A dilute three-dimensional Bose gas with one repulsive step

Spinless bosons fill space, with ħ = mass = 1 and a pair potential v(r) that is 2.25 up to r = 1 and 0 beyond. We bound the ground-state energy per particle, e, in the thermodynamic limit, at the densities n = 0.0002, n = 5×10⁻⁷, n = 2×10⁻¹² and n = 5×10⁻¹⁷.

Bounds on e are rounded outwards (lower ones down, upper ones up), and the gaps between them come from the printed numbers. Each k² is rounded down.

Solve ∇²f = vf outwards, with sinh(κr)/r and cosh(κr)/r, κ = √v: κ = 1.5 gives f′/f = 0.6572 at r = 1. Matching 1 − a/r gives the scattering length a = 0.6572/1.6572 = 0.3966. Energies marked * are in units of the dilute limit, 2πna. The mean field would give e* ≤ 1.892.

Dyson's lemma. If −∇²f + vf = k²f has f > 0 and f′ ≥ 0 up to R, then integrating along rays in the other particles' Voronoi cells gives H ≥ k²X/2, where X counts the particles with a neighbour within R. The others form a packing, so their share is at most √2/(nR³) (Hales), and e ≥ k²(1 − share)/2.

From above, take such an f with f′(b) just above 0, scaled to 1 from b on. Its product over pairs has e = (n/2)∫g(v − ½∇²ln f) (Jackson–Feenberg). The bracket is nonnegative, and as f ≤ 1 the pair distribution obeys g ≤ f²/(1 − h)², with h = n∫(1 − f²). So e ≤ e₂/(1 − h)², where e₂ = (n/2)∫(f′² + vf²).

Quantity | n = 0.0002 | n = 5×10⁻⁷ | n = 2×10⁻¹² | n = 5×10⁻¹⁷
na³ | 0.0000125 | 3.12×10⁻⁸ | 1.25×10⁻¹³ | 3.12×10⁻¹⁸
R | 24 | 180 | 12000 | 410000
k² | 0.0000886 | 2.04×10⁻⁷ | 6.88×10⁻¹³ | 1.72×10⁻¹⁷
packed share | 0.5115 | 0.485 | 0.409 | 0.410
e* ≥ | 0.0434 | 0.0421 | 0.0407 | 0.0407
b | 8 | 60 | 4000 | 150000
h | 0.01305 | 0.00180 | 0.0000320 | 1.12×10⁻⁶
e₂* | 1.06263 | 1.0080 | 1.0001 | 1.0000
e* ≤ | 1.0910 | 1.0117 | 1.0002 | 1.0001

Cells (Lieb–Yngvason). In Neumann cells of side ℓ, keep a share η of the kinetic energy, with gap Δ = ηπ²/(2ℓ²), and turn the rest into UX, with U = (1 − η)k²/2. In the constant state |0⟩ of p particles, let q be the chance that a pair is within R, and q₀ ≤ 1 its value without walls. Then ⟨X⟩ ≥ x = p(q/q₀)(1 − (1 − q₀)^(p−1)), and counting pairs gives ⟨X²⟩/⟨X⟩ ≤ w = min(p, p(p − 1)q[2 + (p − 2)(4q₀ + (p − 3)q)]/x). Since X ≥ X|0⟩⟨0|X/⟨X⟩, the cell's energy Eₚ is at least the smaller root of E² − (Δ + Uw)E + ΔUx, and E₁ = 0. If Eₚ ≥ μp − c up to a p at which Eₚ ≥ μp, superadditivity extends that to all p, and e ≥ μ − c/(nℓ³). The tables show a few p, and their x, w and Eₚ* use unrounded inputs.

n = 0.0002: ℓ = 22, R = 9.2, k² = 0.00165 and η = 0.31 give Δ* = 6.34, U* = 1.14 and q = 0.1818. Take μ* = 0.3191.
p | 2 | 4 | 6
x | 0.3636 | 1.581 | 2.989
w | 2.000 | 4.000 | 6.000
Eₚ* | 0.3170 | 1.177 | 1.920
Eₚ* − μ*p | −0.3212 | −0.0994 | 0.0054
The worst of all p ≤ 6 is p = 2, so e* ≥ 0.3191 − 0.3212/2.1296, which certifies 0.168.

n = 5×10⁻⁷: ℓ = 200, R = 52, k² = 0.00000857 and η = 0.26 give Δ* = 25.7, U* = 2.54 and q = 0.05394. Take μ* = 0.5707.
p | 2 | 3 | 10 | 16
x | 0.1079 | 0.3117 | 3.645 | 8.000
w | 2.000 | 2.382 | 9.823 | 16.00
Eₚ* | 0.2310 | 0.6557 | 5.250 | 9.144
Eₚ* − μ*p | −0.9104 | −1.0564 | −0.457 | 0.0128
The worst of all p ≤ 16 is p = 3, so e* ≥ 0.5707 − 1.0564/4, which certifies 0.306.

n = 2×10⁻¹²: ℓ = 22000, R = 2200, k² = 1.11×10⁻¹⁰ and η = 0.11 give Δ* = 225, U* = 9.91 and q = 0.003733. Take μ* = 1.282.
p | 2 | 10 | 21 | 44 | 66
x | 0.007467 | 0.3304 | 1.507 | 6.476 | 14.05
w | 2.000 | 2.383 | 3.740 | 9.961 | 20.67
Eₚ* | 0.06804 | 3.000 | 13.52 | 53.44 | 93.01
Eₚ* − μ*p | −2.49596 | −9.82 | −13.402 | −2.968 | 8.398
The worst of all p ≤ 66 is p = 21, so e* ≥ 1.282 − 13.402/21.296, which certifies 0.652.

n = 5×10⁻¹⁷: ℓ = 1.1×10⁶, R = 56000, k² = 6.77×10⁻¹⁵ and η = 0.044 give Δ* = 1440, U* = 26.0 and q = 0.0005216. Take μ* = 1.653.
p | 2 | 33 | 66 | 172 | 278
x | 0.001043 | 0.5461 | 2.198 | 14.64 | 37.25
w | 2.000 | 2.576 | 4.320 | 18.19 | 45.50
Eₚ* | 0.02615 | 13.68 | 54.92 | 350.7 | 740.7
Eₚ* − μ*p | −3.27985 | −40.869 | −54.178 | 66.384 | 281.166
The worst of all p ≤ 278 is p = 66, so e* ≥ 1.653 − 54.178/66.55, which certifies 0.838.

Result | n = 0.0002 | n = 5×10⁻⁷ | n = 2×10⁻¹² | n = 5×10⁻¹⁷
e* ≥, cells reoptimized for Temple's Ux(Δ − Uw)/(Δ − Ux) | 0.143 | 0.272 | 0.645 | 0.837
best gap/upper bound | 85% | 70% | 35% | 16%